Quantum Max Cut on a polyhedron of 10 triangles and 3 quadrilaterals, with weights

On 10 qubits, hᵢⱼ = (1 − SWAPᵢⱼ)/2 projects on a singlet. Bound the top eigenvalue λ of Σ w hᵢⱼ over the 21 edges:
w = 3 on 7–8, 7–10, 8–10
w = 2 on 1–2, 1–3, 2–3, 4–5, 4–6, 4–7, 4–8, 5–6, 5–8, 5–10, 6–7, 6–10, 7–9, 8–9, 9–10
w = 1 on 1–6, 2–5, 3–4

Bounds are rounded outwards (lower ones down, upper ones up). Percentages come from the printed bounds, and the share of λ that the matching achieves is rounded down.

Any state's score bounds λ from below. A maximum cut, {1,4,5,9,10} | {2,3,6,7,8}, misses 2–3, 4–5, 5–10, 6–7, 7–8, 9–10, and scores 29/2 as a product state. Singlets on the matching 1–2, 3–4, 5–6, 7–9, 8–10 leave 1/4 on the other edges, and score 10 + 32/4 = 18.

From above, a star of d edges has Σh ≤ (d+1)/2, so the positive parts of 2⟨h⟩ − 1 form a fractional matching. Its dual, yᵢ + yⱼ ≥ w with y = 3/2 on {7,8,10}, 1 on {1…6} and 1/2 on {9}, gives λ ≤ (42 + 11)/2 = 26.5.

Squares of Hermitian operators are nonnegative, and expand by h² = h and {hᵢⱼ, hᵢₖ} = (hᵢⱼ + hᵢₖ − hⱼₖ)/2. Images are under the 6 symmetries generated by (1 2)(5 6)(7 8) and (1 3 2)(4 5 6)(7 8 10).
  (9 − 4h₁,₆ − 3(h₄,₆ + h₅,₆ + h₆,₇ + h₆,₁₀))² = 81 − 32h₁,₆ − 25.5(h₄,₆ + h₅,₆ + h₆,₇ + h₆,₁₀) − 6(h₁,₄ + h₁,₅ + h₁,₇ + h₁,₁₀) − 4.5(h₄,₅ + h₄,₇ + h₄,₁₀ + h₅,₇ + h₅,₁₀ + h₇,₁₀), weight 10, 3 images
  (7 − 2(h₄,₇ + h₆,₇) − 4(h₇,₈ + h₇,₁₀) − 3h₇,₉)² = 49 − 11(h₄,₇ + h₆,₇) − 18(h₇,₈ + h₇,₁₀) − 15h₇,₉ − 2h₄,₆ − 4(h₄,₈ + h₄,₁₀ + h₆,₈ + h₆,₁₀) − 3(h₄,₉ + h₆,₉) − 6(h₈,₉ + h₉,₁₀) − 8h₈,₁₀, weight 6, 3 images
  (10 − 3(h₄,₇ + h₆,₇) − 5(h₇,₈ + h₇,₉ + h₇,₁₀))² = 100 − 24(h₄,₇ + h₆,₇) − 35(h₇,₈ + h₇,₉ + h₇,₁₀) − 4.5h₄,₆ − 7.5(h₄,₈ + h₄,₉ + h₄,₁₀ + h₆,₈ + h₆,₉ + h₆,₁₀) − 12.5(h₈,₉ + h₈,₁₀ + h₉,₁₀), weight 8, 3 images
  (3 − 2(h₁,₂ + h₁,₃ + h₂,₃))² = 9 − 6(h₁,₂ + h₁,₃ + h₂,₃), weight 107
  (3 − 2(h₄,₅ + h₄,₆ + h₅,₆))² = 9 − 6(h₄,₅ + h₄,₆ + h₅,₆), weight 6
The weighted sum is ≥ 0, with constant 3×10×81 + 3×6×49 + 3×8×100 + 107×9 + 6×9 = 6729. Dropping non-edges, each coefficient of −h should reach 321w:
  1–2, 1–3, 2–3: 107×6 = 642
  1–6, 2–5, 3–4: 10×32 = 320, short by 1 each
  4–5, 4–6, 5–6: 10×4.5 + 2×10×25.5 + 6×2 + 8×4.5 + 6×6 = 639, short by 3 each
  4–7, 4–8, 5–8, 5–10, 6–7, 6–10: 10×4.5 + 10×25.5 + 6×11 + 6×4 + 8×24 + 8×7.5 = 642
  7–8, 7–10, 8–10: 10×4.5 + 2×6×18 + 6×8 + 2×8×35 + 8×12.5 = 969
  7–9, 8–9, 9–10: 6×15 + 2×6×6 + 8×35 + 2×8×12.5 = 642
Since h ≤ 1, λ ≤ (6729 + 12)/321 = 21.

Diagonalization certifies 19.60741 ≤ λ ≤ 19.60742. Measured from the lower end, the stars are 35% off and these squares 7.1%. At level k of a hierarchy, a semidefinite program finds the best sum of squares of degree-k polynomials in Paulis or swaps:
  Pauli level 1 (12 moments): λ ≤ 25.6137, 31% off
  swap level 1 (132 moments): λ ≤ 20.0507, 2.3% off
  Pauli level 2 (132 moments, 0.1 s): λ ≤ 19.8917, 1.4% off
  swap level 1 plus products of two edges (631 moments, 1 s): λ ≤ 19.60742, <0.001% off

Uncertified ⟨h⟩ at swap level 1 (in brackets, one of several top eigenstates, symmetrized), for one edge of each symmetry class: 0.50 (0.49) on 1–2, 0.66 (0.65) on 1–6, 0.47 (0.47) on 4–5, 0.44 (0.42) on 4–7, 0.48 (0.48) on 7–8, 0.44 (0.43) on 7–9. The relaxation puts 7.534 on the 21 pairs within {4…10}, where a total spin ≥ 1/2 allows (7 − 1)(7 + 3)/8 = 7.5. That constraint alone gives 20.0475, closing 1% of the gap.

Total spin 5 scores 0. For each lower total spin S, the top eigenvalue, and its bound from swap level 1 with ⟨hS²⟩ = S(S+1)⟨h⟩ imposed:
  S = 4, irrep [9,1], dimension 10 − 1 = 9: x/2 ≈ 7.923, where x³ − 33x² + 342x − 1112 = 0; bound 7.932
  S = 3, irrep [8,2], dimension 45 − 10 = 35: 13.077; bound 13.336
  S = 2, irrep [7,3], dimension 120 − 45 = 75: 16.788; bound 17.164
  S = 1, irrep [6,4], dimension 210 − 120 = 90: 19.183; bound 19.542
  S = 0, irrep [5,5], dimension 252 − 210 = 42: 19.607; bound 20.011
Only S = 0 has a bound reaching λ.

By the printed squares alone, the matching achieves 18/21 ≥ 85.7% of λ.